The hyperfine ground state of a donor with 63 nuclei

A spin 1/2, S₁, has H = Σ A S₁·I (model values, MHz) with 1 × ³¹P (I = 1/2, A = 60), 4 × ²⁹Si (I = 1/2, A = 50), 4 × ²⁹Si (I = 1/2, A = 12), 6 × ²⁹Si (I = 1/2, A = 6), 12 × ²⁹Si (I = 1/2, A = 5), 12 × ²⁹Si (I = 1/2, A = 4) and 24 × ²⁹Si (I = 1/2, A = 2). Bound the lowest energy E₀.

Bounds are rounded outwards (lower ones down, upper ones up), term by term in the sums for δ. Errors come from the printed bounds.

E₀ is at least the sum of the minima of H's parts, and for spins a ≤ b a dot product lies between −a(b+1) and ab. Nucleus by nucleus, E₀ ≥ −60×(1/2)×(1/2 + 1) − 4×50×(1/2)×(1/2 + 1) − 4×12×(1/2)×(1/2 + 1) − 6×6×(1/2)×(1/2 + 1) − 12×5×(1/2)×(1/2 + 1) − 12×4×(1/2)×(1/2 + 1) − 24×2×(1/2)×(1/2 + 1) = −375.

Call the groups' total spins S₂ to S₈. A star of bonds has no sign problem, so by Perron–Frobenius the ground state has each at its largest size, K = 1/2 for S₂, 4×1/2 = 2 for S₃, 4×1/2 = 2 for S₄, 6×1/2 = 3 for S₅, 12×1/2 = 6 for S₆, 12×1/2 = 6 for S₇ and 24×1/2 = 12 for S₈. Lieb–Mattis gives its total spin, S = |1/2 + 2 + 2 + 3 + 6 + 6 + 12 − 1/2| = 31. The collinear state gives E₀ ≤ −(1/2)×(60×1/2 + 50×2 + 12×2 + 6×3 + 5×6 + 4×6 + 2×12) = −125, and group by group E₀ ≥ −60×(1/2)×(1/2 + 1) − 50×(1/2)×(2 + 1) − 12×(1/2)×(2 + 1) − 6×(1/2)×(3 + 1) − 5×(1/2)×(6 + 1) − 4×(1/2)×(6 + 1) − 2×(1/2)×(12 + 1) = −194.5.

Slice the couplings into nested layers, each with one coupling to a sum of spins S(…):
  10 S₁·S₂ ≥ −10×(1/2)×(1/2 + 1) = −7.5
  38 S₁·S(2,3) ≥ −38×(1/2)×(5/2 + 1) = −66.5
  6 S₁·S(2,3,4) ≥ −6×(1/2)×(9/2 + 1) = −16.5
  S₁·S(2,3,4,5) ≥ −1×(1/2)×(15/2 + 1) = −4.25
  S₁·S(2…6) ≥ −1×(1/2)×(27/2 + 1) = −7.25
  2 S₁·S(2…7) ≥ −2×(1/2)×(39/2 + 1) = −20.5
  2 S₁·S(2…8) ≥ −2×(1/2)×(63/2 + 1) = −32.5
So E₀ ≥ −155.

For spin 1/2 and A > 0 the ground state has every group up and the central spin down, mixed with single flip-flops. Its energy is −ΣAK/2 − δ, where the secular equation reads δ = Σ A²K/(2ΣAK + 2δ − A). Here 2ΣAK = 500 and A²K = 60²×1/2 = 1800, 50²×2 = 5000, 12²×2 = 288, 6²×3 = 108, 5²×6 = 150, 4²×6 = 96, 2²×12 = 48. The right side falls with δ, so upper and lower bounds alternate, starting from half the largest A:
  δ ≤ 30 gives δ ≥ 1800/500 + 5000/510 + 288/548 + 108/554 + 150/555 + 96/556 + 48/558 ≥ 3.6 + 9.8 + 0.52 + 0.19 + 0.27 + 0.17 + 0.08 = 14.63
  δ ≥ 14.63 gives δ ≤ 1800/469.26 + 5000/479.26 + 288/517.26 + 108/523.26 + 150/524.26 + 96/525.26 + 48/527.26 ≤ 3.84 + 10.44 + 0.56 + 0.21 + 0.29 + 0.19 + 0.1 = 15.63
  δ ≤ 15.63 gives δ ≥ 1800/471.26 + 5000/481.26 + 288/519.26 + 108/525.26 + 150/526.26 + 96/527.26 + 48/529.26 ≥ 3.819 + 10.389 + 0.554 + 0.205 + 0.285 + 0.182 + 0.09 = 15.524
  δ ≥ 15.524 gives δ ≤ 1800/471.048 + 5000/481.048 + 288/519.048 + 108/525.048 + 150/526.048 + 96/527.048 + 48/529.048 ≤ 3.822 + 10.394 + 0.555 + 0.206 + 0.286 + 0.183 + 0.091 = 15.537
So E₀ ≥ −(500/4 + 15.537) = −140.537, and E₀ ≤ −140.524.

From above, couple spins of sizes a and b to c (a ⊗ b → c), step by step. In a coupled state Sᵢ acts as gᵢS(X) (projection theorem), with g = 1 at first. Joining X to Y adds the energy G times the product S(X)·S(Y), where G = Σ A gᵢgⱼ over the bonds between them:
  Align S(2,3,4) to 9/2: g = 1/9 for spin 1/2 and 4/9 for spin 2.
  Align S(5,6,7,8) to 27: g = 1/9 for spin 3, 2/9 for spin 6 and 4/9 for spin 12.
  S₁ with S(2,3,4), 1/2 ⊗ 9/2 → 4: product (20 − 0.75 − 24.75)/2 = −2.75, G = 60×(1/9) + 50×(4/9) + 12×(4/9) = 308/9, energy −847/9; g scales by (0.75 − 2.75)/20 = −1/10 and 11/10.
  S(1,2,3,4) with S(5,6,7,8), 4 ⊗ 27 → 31: product (992 − 20 − 756)/2 = 108, G = 6×(−1/10)×(1/9) + 5×(−1/10)×(2/9) + 4×(−1/10)×(2/9) + 2×(−1/10)×(4/9) = −16/45, energy −38.4.
So E₀ ≤ −847/9 − 38.4 = −5963/45, with S = 31.

Diagonalizing 8 states certifies −140.5333 ≤ E₀ ≤ −140.5332 MHz. Measured from the upper end, and relative to the 15.5332 that it gains below the collinear state, the errors are 1509% for nuclei, 347% for groups, 93% for layers, 0.024% for δ's lower bound on E₀ and 52% for the coupled state. At total Sᶻ = 31, ⟨Sᶻ⟩ ≈ −0.439 for S₁, 0.485 for S₂, 1.959 for S₃, 1.998 for S₄, 2.999 for S₅, 5.999 for S₆, 5.999 for S₇ and 12.000 for S₈.